A decomino in the magnetic field B = 2

· ■ ■ ■
■ ■ ■ ·
■ ■ ■ ·
■ · · ·

These unit squares have the origin at the picture's lower left corner. Bound the lowest eigenvalue λ₁ of the continuum (−i∇ − A)², with curl A = B and hard walls.

Bounds, including that on |A|, are rounded outwards (lower ones down, upper ones up). Percentages come from the printed bounds.

The flux is 2×10/2π = 3.18 quanta. Take A = B(0.1x − 0.5y + 0.9, 0.5x − 0.1y − 0.7).

hull corner | A/B | squared
(3, 1) | (0.7, 0.7) | 0.98
(4, 3) | (−0.2, 1) | 1.04
(4, 4) | (−0.7, 0.9) | 1.3
(1, 4) | (−1, −0.6) | 1.36
(0, 3) | (−0.6, −1) | 1.36
(0, 0) | (0.9, −0.7) | 1.3
(1, 0) | (1, −0.2) | 1.04

So |A| ≤ 1.17B, and by the triangle inequality no √λₙ moves faster than 1.17 per unit of B. If the bound so carried for level n exceeds Ritz value n − 1, Lehmann–Goerisch restores tight lower bounds below n. Each step thus spends at least one level. At B = 0, where Lehmann–Goerisch starts the chain from Liu's bound on a higher level, 2.6668 ≤ λ₁ ≤ 2.6671. Each row carries one bound to the next field, checks it against the Ritz value below it, and encloses λ₁ there.

at the old B | new B | carried bound | Ritz | λ₁
λ₂₃ ≥ 38.84 | 0.16 | (√38.84 − 0.1872)² ≥ 36.54 | λ₂₂ ≤ 36.02 | 2.669 to 2.671
λ₂₀ ≥ 35.01 | 0.42 | (√35.01 − 0.3042)² ≥ 31.50 | λ₁₉ ≤ 31.26 | 2.687 to 2.688
λ₁₉ ≥ 30.96 | 0.44 | (√30.96 − 0.0234)² ≥ 30.70 | λ₁₈ ≤ 29.99 | 2.689 to 2.690
λ₁₇ ≥ 29.58 | 0.54 | (√29.58 − 0.117)² ≥ 28.32 | λ₁₆ ≤ 27.88 | 2.701 to 2.702
λ₁₆ ≥ 27.73 | 0.76 | (√27.73 − 0.2574)² ≥ 25.08 | λ₁₅ ≤ 24.78 | 2.734 to 2.735
λ₁₄ ≥ 24.45 | 0.88 | (√24.45 − 0.1404)² ≥ 23.08 | λ₁₃ ≤ 22.83 | 2.757 to 2.758
λ₁₃ ≥ 22.67 | 1.02 | (√22.67 − 0.1638)² ≥ 21.13 | λ₁₂ ≤ 20.98 | 2.788 to 2.790
λ₁₂ ≥ 20.91 | 1.08 | (√20.91 − 0.0702)² ≥ 20.27 | λ₁₁ ≤ 19.98 | 2.803 to 2.804
λ₁₁ ≥ 19.89 | 1.26 | (√19.89 − 0.2106)² ≥ 18.05 | λ₁₀ ≤ 17.89 | 2.852 to 2.853
λ₁₀ ≥ 17.85 | 1.36 | (√17.85 − 0.117)² ≥ 16.87 | λ₉ ≤ 16.68 | 2.882 to 2.883
λ₉ ≥ 16.63 | 1.54 | (√16.63 − 0.2106)² ≥ 14.95 | λ₈ ≤ 14.83 | 2.942 to 2.943
λ₈ ≥ 14.78 | 1.66 | (√14.78 − 0.1404)² ≥ 13.72 | λ₇ ≤ 13.58 | 2.986 to 2.987
λ₇ ≥ 13.52 | 1.82 | (√13.52 − 0.1872)² ≥ 12.17 | λ₆ ≤ 12.02 | 3.049 to 3.050
λ₆ ≥ 11.95 | 1.98 | (√11.95 − 0.1872)² ≥ 10.69 | λ₅ ≤ 10.56 | 3.117 to 3.118
λ₅ ≥ 10.50 | 2 | (√10.50 − 0.0234)² ≥ 10.34 | λ₄ ≤ 9.604 | 3.12659 to 3.12688

After 15 steps with 1331 quintic functions (6.1 s), 3.12659 ≤ λ₁ ≤ 3.12688, a width of 0.063% of the magnetic shift, which is about 3.12688 − 2.6668 = 0.46008. Also 4.988 ≤ λ₂ ≤ 4.990 and 7.158 ≤ λ₃ ≤ 7.160. The Landau bound λ₁ ≥ B reaches 64% of λ₁, and the diamagnetic bound, which is the field-free 2.6668, reaches 85%. Uncertified, the field-free state has the position covariance C ≈ [0.283, 0.081; 0.081, 0.283], so its shift B² det C/tr C ≈ 0.520 in the best linear gauge is 1.13 times the true one.